Choosing moments to bound the energy of a C₁₄H₁₄ non-Kekulé diradical with one hexagon in the Pariser–Parr–Pople model

The molecule is C₁₄H₁₄, with the SMILES [CH2]C(=C)C=Cc1ccc([CH2])c(C=C)c1. Its 14 carbons, numbered in that order, have one π orbital each, and the 14 bonds are 1–2–3, 4–5–…–10, 11–12–13, 2–4, 6–14, 9–11 and 11–14. The Hamiltonian is H = −t Σ hᵢⱼ + U Σ nᵢ↑nᵢ↓ + Σ Vᵢⱼ(nᵢ − 1)(nⱼ − 1), where hᵢⱼ = Σσ (c†ᵢσ cⱼσ + h.c.) hops along a bond. Here t = 2.4 eV and U = 11.26 eV. The geometry is idealized as flat, with bonds of 1.4 Å, regular rings, radial bonds from the rings and 120° angles in the chains; 1–2–4–5, 2–4–5–6, 4–5–6–14 and 9–11–12–13 are trans. The last sum has each pair of atoms once. At r Å apart, Vᵢⱼ is Ohno's form U/√(1 + (Ur/14.4)²) rounded to 0.01 eV, which at the shortest distances gives 7.59 eV at 1.40 Å, 5.25 eV at 2.425 Å and 4.68 eV at 2.80 Å.

E₀ is the lowest energy of this finite lattice model with 14 π electrons. Which of 11 families of constraints raise a lower bound on it most cheaply?

Bounds are rounded outwards (lower ones down, upper ones up), and in the table of candidates, shares between 1.5% and 2% are rounded down. Unless stated otherwise, gaps and percentages come from the printed numbers.

The Hückel levels are ±5.503, ±4.572, ±3.688, ±3.194, ±1.776, ±1.583 and 0 (twice) eV, so 14 free electrons leave an open shell, with two in the two orbitals at 0 eV, at a total of −40.63 eV. With the interaction, the best determinant found, with Sᶻ = 1, gives E₀ ≤ −27.398 eV, and a matrix-product state of bond dimension 200 gives E₀ ≤ −29.056 eV. Their difference, 1.658 eV, serves as the correlation energy.

A ground state makes the matrix ⟨A†B⟩ positive semidefinite for A, B in any list of operators, and has ⟨A†(Σnᵢ − 14)⟩ = 0, so the least ⟨H⟩ under these conditions is a lower bound. The first list has 1, cᵢσ, nᵢ, nᵢ↑nᵢ↓, cᵢ↑cᵢ↓, the spins Sᵢ and their adjoints. Averaging over spin rotations and particle–hole conjugation leaves 426 unknown moments, and the bound is −40.630 eV, which up to rounding is no better than dropping the interaction. No state has the optimal moments found. They make atom 2 empty, single and double with probabilities p₀ = 0.000, p₁ = 1.000 and p₂ = 0.000, for which Cauchy–Schwarz limits √(⟨h₁₂⟩² + ⟨h₂₃⟩² + ⟨h₂₄⟩²) to √(8p₁)(√p₀ + √p₂) = 0.00, yet they have √(1.280² + 1.280² + 0.832²) = 1.99.

At atom 2 the equations of motion are
  [c₂↑, H] = −2.4c₁↑ − 2.4c₃↑ − 2.4c₄↑ + 11.26n₂↓c₂↑ + φc₂↑,
  [n₂↓c₂↑, H] = 11.26n₂↓c₂↑ + φn₂↓c₂↑ − 2.4(n₂↓c₁↑ − S⁻₂c₁↓ + c†₁↓c₂↑c₂↓) − 2.4(n₂↓c₃↑ − S⁻₂c₃↓ + c†₃↓c₂↑c₂↓) − 2.4(n₂↓c₄↑ − S⁻₂c₄↓ + c†₄↓c₂↑c₂↓),
where φ = 7.59(n₁ − 1) + 7.59(n₃ − 1) + 7.59(n₄ − 1) + 5.25(n₅ − 1) + … is the potential of the other atoms.
They suggest some of these 11 candidates, each taken together with adjoints, spin-rotated images and i ↔ j:
- Hubbard operators: nᵢ↓cᵢ↑ on the 14 atoms
- bond hops: c†ᵢσ cⱼσ′ on the 14 bonds
- spin-dressed electrons: Sᶻᵢcⱼ↑ + S⁻ᵢcⱼ↓ on the 14 bonds
- charge-dressed electrons: nᵢcⱼ↑ on the 14 bonds
- pair-dressed holes: c†ⱼ↓cᵢ↑cᵢ↓ on the 14 bonds
- spin-3/2 operators: S⁺ᵢcⱼ↓ on the 14 bonds
- spin twists: Sᵢ×Sⱼ on the 14 bonds
- distant spin dressings: Sᶻᵢcₖ↑ + S⁻ᵢcₖ↓ on the 18 pairs i, k two bonds apart
- distant pairs: cᵢσ cₖσ′ on the 18 pairs i, k two bonds apart
- two-site density matrices: ρ ⪰ 0 on the 14 bonds
- three-site density matrices: ρ ⪰ 0 on the 18 connected triples

Each round tries every candidate left. The table gives the share of the remaining gap that it closes, and in brackets the moments that it adds. Of those that close at least 2% and a third of the round's largest share, the best per added moment is kept. A row ends when its family is kept. We stop after six rounds. Figures for sets whose bounds aren't printed use unrounded values.

candidate | round 1 | round 2 | round 3 | round 4 | round 5 | round 6
Hubbard operators | 50% (134)
bond hops | 79% (514) | 61% (514)
spin-dressed electrons | 0% (346) | 12% (500) | 22% (482)
charge-dressed electrons | 41% (346) | 47% (500) | 19% (482) | 31% (774) | 27% (774) | 18% (702)
pair-dressed holes | 29% (314) | 1.6% (482) | 9% (446) | 31% (774) | 23% (774) | 11% (702)
spin-3/2 operators | 0% (214) | 0% (200) | 0% (182) | 0.3% (146) | 1% (146) | 0% (146)
spin twists | 0% (91) | 0% (91) | 0.5% (273) | 1% (237) | 3% (237) | 0.4% (219)
distant spin dressings | 0% (506) | 13% (718) | 16% (718) | 5% (1114) | 7% (1114) | 5% (1114)
distant pairs | 0% (558) | 0% (522) | 0% (458) | 0.3% (458) | 1.6% (458) | 0% (458)
two-site density matrices | 24% (14) | 5% (0) | 4% (0) | 12% (0)
three-site density matrices | 51% (662) | 32% (612) | 23% (522) | 36% (450) | 28% (450)

round | added | moments | largest block | seconds for the kept set | E₀ ≥ | gap/correlation energy
1 | Hubbard operators | 560 | 28 | 0.1 | −34.820 | 348%
2 | bond hops | 1074 | 29 | 0.7 | −31.292 | 135%
3 | spin-dressed electrons | 1556 | 56 | 1.3 | −30.796 | 105%
4 | two-site density matrices | 1556 | 56 | 1.1 | −30.594 | 93%
5 | three-site density matrices | 2006 | 56 | 2.8 | −30.167 | 67%
6 | charge-dressed electrons | 2708 | 84 | 5.9 | −29.962 | 55%

The distant spin dressings work together with the Hubbard operators: they raise the bound by under 0.001 eV in round 1, but by 0.726 eV in round 2. Once the bond hops are in, the gain from charge-dressed electrons falls from 2.693 eV to 0.422 eV. Leaving one family out of the final set multiplies its gap by 1.13 (Hubbard operators), 2.3 (bond hops), 1.63 (spin-dressed electrons), 1.00 (two-site density matrices), 1.23 (three-site density matrices) and 1.23 (charge-dressed electrons).

Here are some uncertified moments of the optima found, beside the trial state's. Some spin correlations are left out.

moment | round 1 | round 2 | round 6 | trial state
⟨n₁↑n₁↓⟩ | 0.076 | 0.098 | 0.102 | 0.106
⟨n₂↑n₂↓⟩ | 0.213 | 0.203 | 0.201 | 0.202
⟨n₃↑n₃↓⟩ | 0.090 | 0.099 | 0.106 | 0.110
⟨n₄↑n₄↓⟩ | 0.187 | 0.164 | 0.173 | 0.176
⟨n₅↑n₅↓⟩ | 0.183 | 0.179 | 0.181 | 0.181
⟨h₁₂⟩ | 1.202 | 1.239 | 1.178 | 1.212
⟨h₂₃⟩ | 1.252 | 1.239 | 1.195 | 1.231
⟨h₂₄⟩ | 0.890 | 0.865 | 0.837 | 0.723
⟨h₄₅⟩ | 1.513 | 1.474 | 1.479 | 1.577
⟨h₅₆⟩ | 0.948 | 0.954 | 0.910 | 0.786
⟨S₁·S₂⟩ | – | – | −0.241 | −0.251
⟨S₂·S₃⟩ | – | – | −0.242 | −0.255
⟨S₂·S₄⟩ | – | – | −0.128 | −0.085
⟨S₄·S₅⟩ | – | – | −0.342 | −0.369

The mean occupations per one-electron orbital, each rounded on its own, are:

level | round 1 | round 2 | round 6 | trial state
−5.503 | 1.998 | 1.992 | 1.982 | 1.980
−4.572 | 1.994 | 1.987 | 1.967 | 1.961
−3.688 | 1.991 | 1.982 | 1.960 | 1.944
−3.194 | 1.984 | 1.975 | 1.952 | 1.941
−1.776 | 1.930 | 1.921 | 1.884 | 1.885
−1.583 | 1.908 | 1.909 | 1.861 | 1.868
0.000 | 1.000 | 1.000 | 1.000 | 1.000
1.583 | 0.092 | 0.091 | 0.139 | 0.132
1.776 | 0.070 | 0.079 | 0.116 | 0.115
3.194 | 0.016 | 0.025 | 0.048 | 0.059
3.688 | 0.009 | 0.018 | 0.040 | 0.056
4.572 | 0.006 | 0.013 | 0.033 | 0.039
5.503 | 0.002 | 0.008 | 0.018 | 0.020

With the multipliers checked in interval arithmetic, the families kept give −29.962 ≤ E₀ ≤ −29.056 eV. For the plain Hubbard model on the same graph, in units of t, here is the bracket with the first list and Hubbard operators, and the share of it that one more family closes.

model | Hubbard, U = 1t | Hubbard, U = 2t | Hubbard, U = 4t
E₀ ≤ | −13.889 | −11.383 | −7.824
E₀ ≥ | −14.250 | −12.149 | −9.186
bond hops | 1% | 3% | 6%
spin-dressed electrons | 58% | 57% | 53%
charge-dressed electrons | 14% | 17% | 18%
pair-dressed holes | 10% | 8% | 7%
spin-3/2 operators | 0% | 0% | 0%
spin twists | 0% | 0% | 0%
distant spin dressings | 49% | 40% | 29%
distant pairs | 0% | 0% | 0%
two-site density matrices | 0% | 0% | 0%
three-site density matrices | 22% | 22% | 25%